Glauber dynamics of the Ising ferromagnet in a field on the cubic lattice

Every site of the cubic lattice (each site has 6 neighbours) has a spin + or −. A configuration's weight has a factor 5/4 per bond with equal spins and 3 per +. At rate 1 each site is redrawn given the rest. Bound the generator's least nonzero decay rate Δ, for all large periodic systems whose sides are multiples of 6 cells.

All bounds and ranges are rounded outwards (lower limits down, upper ones up). The percentage width comes from the printed bounds.

Dobrushin's bound. A one-site difference between two coupled copies heals at rate 1. It spreads to a neighbour no faster than its influence, the total variation by which it changes that neighbour's law. So Δ ≥ 1 − Σ influence. Throughout, outside neighbours are treated as independent, even if shared or adjacent, which only adds cases. A site's law, as one neighbour (the partner) changes, with one row for each value of its odds:
other neighbours | odds +:− without the partner | P(+) if the partner is +, − | influence (decimals rounded up)
+++++ | 9375:1024 | 46875/50971, 1875/2131 | 0.0398
++++− | 375:64 | 1875/2131, 75/91 | 0.0557
+++−− | 15:4 | 75/91, 3/4 | 27/364
++−−− | 12:5 | 3/4, 48/73 | 27/292
+−−−− | 192:125 | 48/73, 768/1393 | 0.1063
−−−−− | 3072:3125 | 768/1393, 12288/27913 | 0.1112
With the largest influences rounded up, 1 − (6·0.1112) gives Δ ≥ 0.3328.

Pairs. Minus the generator is a sum H of projectors hₓ = 1 − (conditional average over site x), which commute unless adjacent, so H² ≥ H + Σ{h,h′} over bonds. Also {h,h′} ≥ −c(h + h′), with c the two sites' maximal correlation given the rest. The largest distinct values:
their odds without each other | joint weights | c²
3072:3125, 3072:3125 | [[9437184,7680000], [7680000,9765625]] | 0.012344
So the largest c equals the largest influence, and this gains nothing on Dobrushin.

The coefficient of h may depend on the other sites, which h leaves alone. An exact check shows {h,h′} + ah + a′h′ ≥ 0 with these a, listed by the site's odds without its partner, for partner +, −:
9375:1024 → 0.07, −0.02; 375:64 → 0.09, −0.02; 3072:3125 → 0.39, 0.07; 15:4 → 0.12, −0.03; 192:125 → 0.24, 0; 12:5 → 0.16, −0.02
Over its bonds, a site's a add up to 6·0.07 = 0.42 amid ++++++; −0.02 + 5·0.09 = 0.43 amid +++++−; −2·0.02 + 4·0.12 = 0.44 amid ++++−−; −3·0.03 + 3·0.16 = 0.39 amid +++−−−; 2·0.24 − 4·0.02 = 0.4 amid ++−−−−; 0.39 + 5·0 = 0.39 amid +−−−−−; 6·0.07 = 0.42 amid −−−−−−. The largest possible sum is 0.44, so Δ ≥ 0.56.

Clusters. A semidefinite program shares the products in H² among the bonds and the connected sets of k sites, so that each set's Σb{h,h′} + Σah is ≥ 0 for every boundary. Then Δ ≥ 1 − Σa, summed over the sets that contain a site.
k | shapes | boundary cases | Δ ≥ (each a constant) | Δ ≥ (each a depends on the neighbours) | unknowns in the latter | seconds
2 | 1 | 21 | 0.333 | 0.616 | 12 | 0.02
3 | 1 | 126 | 0.340 | 0.638 | 41 | 0.2
4 | 3 | 830 | 0.355 | 0.657 | 95 | 8
Without the positive products of non-neighbours, k = 4 gives 0.629.

Upper bound. Δ ≤ ⟨H²⟩/⟨H⟩ for any test function. Take Σεₓuₓ, with u = 1, −1 on +, − and ε of one sign. With dₓ = hₓuₓ, the ratio is 1 + 2Σ_bonds Re(ε*ε′)⟨dd′⟩/Σ_sites |ε|²⟨d²⟩. Each average lies between its extremes over all boundary conditions of a surrounding patch:
patch | ⟨d²⟩ | ⟨dd′⟩ | Δ ≤
12 sites (0.02 s) | 0.368 to 0.621 | −0.0484 to −0.0173 | 0.833
14 sites (0.02 s) | 0.37 to 0.584 | −0.0449 to −0.0174 | 0.822
20 sites (0.7 s) | 0.376 to 0.492 | −0.0362 to −0.0177 | 0.785
Per cell, the last is 1 + (−6·0.0177)/(0.492). So 0.657 ≤ Δ ≤ 0.785, a width of 16% of the upper bound.